The monomer–dimer gas on a two-dimensional net with coordination 2, 4 and 6

The infinite net has sites A, B and C in each cell (r₁,r₂). The bonds are A–A(1,0), A–C, A–C(0,−1), B–C, B–C(1,−1), C–C(1,0) and their translates, where a bare letter means cell 0. Dimers cover bonds, no two sharing a site, with activity z = 1. Bound the pressure p = lim (ln Z)/N per site.

Bounds are rounded outwards (lower ones down, upper ones up), and the gaps between them come from the printed numbers.

By Heilmann–Lieb the matching polynomial's roots are real, with squares x ≤ 4(6 − 1) = 20. So p is the mean of g(x) = ½ ln(1 + x), whose derivatives alternate in sign. By Godsil, ⟨xᵏ⟩ counts closed walks of length 2k on the tree of self-avoiding paths.

From A, the paths of 1, 2, … steps number 4, 16, 56, 172, 556, and the closed walks of 2, 4, … steps 4, 4² + 2×3 + 2×5 = 32, 4³ + 2×4×16 + 2×3² + 2×5² + 56 = 316, then 3444 and 39668.
From B, the paths of 1, 2, … steps number 2, 10, 34, 106, 356, and the closed walks of 2, 4, … steps 2, 2² + 2×5 = 14, 2³ + 2×2×10 + 2×5² + 34 = 132, then 1406 and 15966.
From C, the paths of 1, 2, … steps number 6, 18, 58, 198, 622, and the closed walks of 2, 4, … steps 6, 6² + 2×3 + 2×1 + 2×5 = 54, 6³ + 2×6×18 + 2×3² + 2×1² + 2×5² + 58 = 560, then 6242 and 72688.
With two rings of 4 bonds per cell, the mean first departs from that on the tree of all non-reversing paths at k = 4: 11108/3 − 8×2/3 = 11092/3.

For k = 0, 1, …, the moments mₖ = ⟨xᵏ⟩ begin 1, 4, 100/3, 336, 11092/3, 42774, 1533316/3, 18740804/3. The means of (20 − x)xᵏ begin 16, 140/3, 992/3, 9068/3, 93518/3, 1033124/3.

A Gauss, Radau or Lobatto rule replaces the spectrum by a few weighted nodes with the same moments up to order K, fixing none, one or both ends of x's range as nodes. The others are the roots of a polynomial that is orthogonal under the weight which vanishes at those ends. The rule integrates a Hermite interpolant of g, whose remainder has one sign, so rules with a node at 0 give lower bounds and the others upper bounds.
K = 1: Lobatto gives (4/5) g(0) + (1/5) g(20), so p ≥ 0.304.
   Gauss gives g(4), so p ≤ 0.805.
K = 2: Radau gives (13/25) g(0) + (12/25) g(25/3), so p ≥ 0.536.
   Radau gives (192/205) g(35/12) + (13/205) g(20) ≈ 0.639 + 0.097, so p ≤ 0.736.
K = 3: Lobatto gives 0.4707 g(0) + 0.5100 g(248/35) + (131/6780) g(20) ≈ 0 + 0.533 + 0.029, so p ≥ 0.562.
   Gauss, from the roots of 39x² − 456x + 524, gives 0.7027 g(1.292) + 0.2973 g(10.40) ≈ 0.2914 + 0.3618, so p ≤ 0.654.
K = 4: Radau, from the roots of 131x² − 2019x + 5821, gives 0.36277 g(0) + 0.43637 g(3.840) + 0.20086 g(11.57) ≈ 0 + 0.344 + 0.254, so p ≥ 0.598.
   Radau, from the roots of 1751x² − 18524x + 17841, gives 0.66042 g(1.0717) + 0.33351 g(9.5074) + 0.0060722 g(20) ≈ 0.241 + 0.392 + 0.009, so p ≤ 0.642.
K = 5: Lobatto, from the roots of 11894x² − 170711x + 439218, gives 0.3408 g(0) + 0.42735 g(3.3590) + 0.2301 g(10.99) + 0.001764 g(20) ≈ 0 + 0.3146 + 0.2858 + 0.0027, so p ≥ 0.603.
   Gauss, from the roots of 12670x³ − 237399x² + 1055546x − 566004, gives 0.5380 g(0.6197) + 0.3131 g(5.900) + 0.1489 g(12.22) ≈ 0.1297 + 0.3024 + 0.1922, so p ≤ 0.625.
K = 6: Radau, from the roots of 94334x³ − 2116270x² + 13233649x − 19709789, gives 0.2852 g(0) + 0.3702 g(2.169) + 0.23084 g(7.6157) + 0.1138 g(12.65) ≈ 0 + 0.2135 + 0.2486 + 0.1487, so p ≥ 0.610.
   Radau, from the roots of 4490886x³ − 79484960x² + 324827366x − 153127191, gives 0.51210 g(0.5408) + 0.31584 g(5.331) + 0.17152 g(11.83) + 0.00053656 g(20) ≈ 0.111 + 0.291 + 0.219 + 0.001, so p ≤ 0.622.

Gaps are relative to the last row's midpoint, p ≈ 0.615, and some odd K are skipped.
K | p ≥ | p ≤ | gap/p
6 | 0.610 | 0.622 | 2.0%
7 | 0.6118 | 0.6175 | 0.93%
8 | 0.6138 | 0.6169 | 0.50%
10 | 0.61467 | 0.61553 | 0.14%
12 | 0.61491 | 0.61517 | 0.042%
13 | 0.61493 | 0.61508 | 0.024%
These rules and 13 exact moments took 1 s. The Mayer series begins 2 − 25/3 + 56 − 2773/6 ≈ −412.5, with growing terms. At K = 8, knowing only x ≤ 40 gives p ≤ 0.6172, and having no ceiling p ≤ 0.6175, which multiply the gap by 1.1 and 1.2.

The covered share of the sites is ρ = ⟨zx/(1 + zx)⟩. Its derivatives in x alternate too, and the rules without the top node are Padé approximants. These are the first few.
ρ ≤ 4z/(1 + 4z) = 0.8000
ρ ≥ 12z/(3 + 25z) ≥ 0.4285
ρ ≤ (156z + 524z²)/(39 + 456z + 524z²) ≤ 0.6674
ρ ≥ (1572z + 11128z²)/(393 + 6057z + 17463z²) ≥ 0.5310
ρ ≤ (152040z + 1581788z² + 1698012z³)/(38010 + 712197z + 3166638z² + 1698012z³) ≤ 0.6113
K = 13 gives 0.57904 ≤ ρ ≤ 0.58005. The Bethe approximation, which ignores rings, gives p ≈ 0.61493, and that is not excluded by the bounds.